Anisotropic two-mode Rabi model with a cross-Kerr term: which of two sectors lies lower

A doublet (σz = ±1, σ₊ = σ₋† = |↑⟩⟨↓|) couples to untruncated oscillators a and b. In units of a's quantum,
H = a†a + b†b + 0.1σz + 0.25a†a b†b + 0.3(abσ₊ + a†b†σ₋) + 0.2(a†b†σ₊ + abσ₋).
E₁ is the lowest energy among the states that H connects to |0,0,↓⟩ (no quanta in a, none in b), and E₂ the same for |1,0,↓⟩. Enclose E₂ − E₁.

Bounds are rounded outwards (lower ones down, upper ones up), and pivots are rounded down. Gaps come from the printed numbers.

First sector. abσ₊ annihilates |0,0,↓⟩, and a†b†σ₊ and a†b†σ₋ alternately generate |0,0,↓⟩, |1,1,↑⟩, |2,2,↓⟩, |3,3,↑⟩, |4,4,↓⟩, …. In this chain d(n) = ⟨n|H|n⟩ and β(n) = ⟨n−1|H|n⟩², counting sites from 0.
|2j,2j,↓⟩: d(2j) = 2j + 2j − 0.1 + 0.25(2j)² = j² + 4j − 0.1, β(2j) = 0.09(2j)².
|2j+1,2j+1,↑⟩: d(2j+1) = (2j+1) + (2j+1) + 0.1 + 0.25(2j+1)² = j² + 5j + 2.35, β(2j+1) = 0.04(2j+1)².
Thus d = −0.1, 2.35, 4.9, 8.35, 11.9, 16.35, 20.9, 26.35, … and β = 0, 0.04, 0.36, 0.36, 1.44, 1, 3.24, 1.96, ….

Second sector. abσ₊ annihilates |1,0,↓⟩, and a†b†σ₊ and a†b†σ₋ alternately generate |1,0,↓⟩, |2,1,↑⟩, |3,2,↓⟩, |4,3,↑⟩, |5,4,↓⟩, ….
|2j+1,2j,↓⟩: d(2j) = (2j+1) + 2j − 0.1 + 0.25(2j+1)(2j) = j² + 4.5j + 0.9, β(2j) = 0.09(2j+1)(2j).
|2j+2,2j+1,↑⟩: d(2j+1) = (2j+2) + (2j+1) + 0.1 + 0.25(2j+2)(2j+1) = j² + 5.5j + 3.6, β(2j+1) = 0.04(2j+2)(2j+1).
Thus d = 0.9, 3.6, 6.4, 10.1, 13.9, 18.6, 23.4, 29.1, … and β = 0, 0.08, 0.54, 0.48, 1.8, 1.2, 3.78, 2.24, ….

In the first sector, ψ = (10, −1) has Σψ² = 101 and Σdψ² = −10 + 2.35 = −7.65, and the links subtract 2(10√0.04) ≥ 4, so ⟨H⟩ ≤ (−7.65 − 4)/101 ≤ −0.115. For any weight q > 0, a link can lower the energy by at most qψ(n)² + (β/q)ψ(n−1)², by a completed square. So H ≥ diag R, with R(n) = d(n) − q(n) − β(n+1)/q(n+1) and q(0) = 0. In the second sector, q(2j) = 1.6(2j+1) and q(2j+1) = 1.6(2j+2) give, for n ≥ 1,
R(2j) = j² + 4.5j + 0.9 − 1.6(2j+1) − 0.025(2j+1) = j² + 1.25j − 0.725,
R(2j+1) = j² + 5.5j + 3.6 − 1.6(2j+2) − 0.05625(2j+2) = j² + 2.1875j + 0.2875.
Beyond site 3, R(n) ≥ R(4) = 5.775 ≥ x = 0.868, so there the pivots of H − x, eliminated inwards by p(n) = d(n) − x − β(n+1)/p(n+1), are at least q(n). From q(4) = 8, rounding down:
p(3): 9.232 − 1.8/8 → 9.007
p(2): 5.532 − 0.48/9.007 → 5.478
p(1): 2.732 − 0.54/5.478 → 2.633
p(0): 0.032 − 0.08/2.633 → 0.001
All are positive, so E₂ ≥ 0.868 > −0.115 ≥ E₁.

Conversely, for E₂, ψ = (10, −1) has Σψ² = 101 and Σdψ² = 90 + 3.6 = 93.6, and the links subtract 2(10√0.08) ≥ 5.65, so ⟨H⟩ ≤ (93.6 − 5.65)/101 ≤ 0.871. For E₁, q(2j) = 2(2j) and q(2j+1) = 2(2j+1) give
R(2j) = j² + 4j − 0.1 − 2(2j) − 0.02(2j+1) = j² − 0.04j − 0.12,
R(2j+1) = j² + 5j + 2.35 − 2(2j+1) − 0.045(2j+2) = j² + 0.91j + 0.26.
Beyond site 3, R(n) ≥ R(4) = 3.8 ≥ x = −0.118, and from q(4) = 8:
p(3): 8.468 − 1.44/8 → 8.288
p(2): 5.018 − 0.36/8.288 → 4.974
p(1): 2.468 − 0.36/4.974 → 2.395
p(0): 0.018 − 0.04/2.395 → 0.001
Hence 0.983 ≤ E₂ − E₁ ≤ 0.871 + 0.118 = 0.989.

With more digits, and the two gaps' sum relative to the splitting of about 0.986:
last site kept | E₁ | E₂ | both gaps/splitting | decided | time
1 | [−0.11683, −0.11621] | [0.8694, 0.8707] | 0.0019 | yes | 5 ms
2 | [−0.1167079, −0.1167018] | [0.869598, 0.869614] | 2.2e-5 | yes | 6 ms
3 | [−0.116706211, −0.116706117] | [0.86960261, 0.86960288] | 3.7e-7 | yes | 9 ms
So 0.98630872 ≤ E₂ − E₁ ≤ 0.98630910 from the last row, against 1 without the coupling. The last row's upper states have ⟨a†a⟩ ≈ 0.00713, ⟨b†b⟩ ≈ 0.00713 and ⟨σz⟩ ≈ −0.986, against ⟨a†a⟩ ≈ 1.01, ⟨b†b⟩ ≈ 0.0118 and ⟨σz⟩ ≈ −0.977 (uncertified).

With the couplings scaled by λ:
λ | E₂ − E₁
0.25 | [0.999, 1.000]
0.5 | [0.996, 0.997]
0.75 | [0.992, 0.993]
1 | [0.986, 0.987]
1.25 | [0.978, 0.979]
1.5 | [0.968, 0.969]
2 | [0.940, 0.941]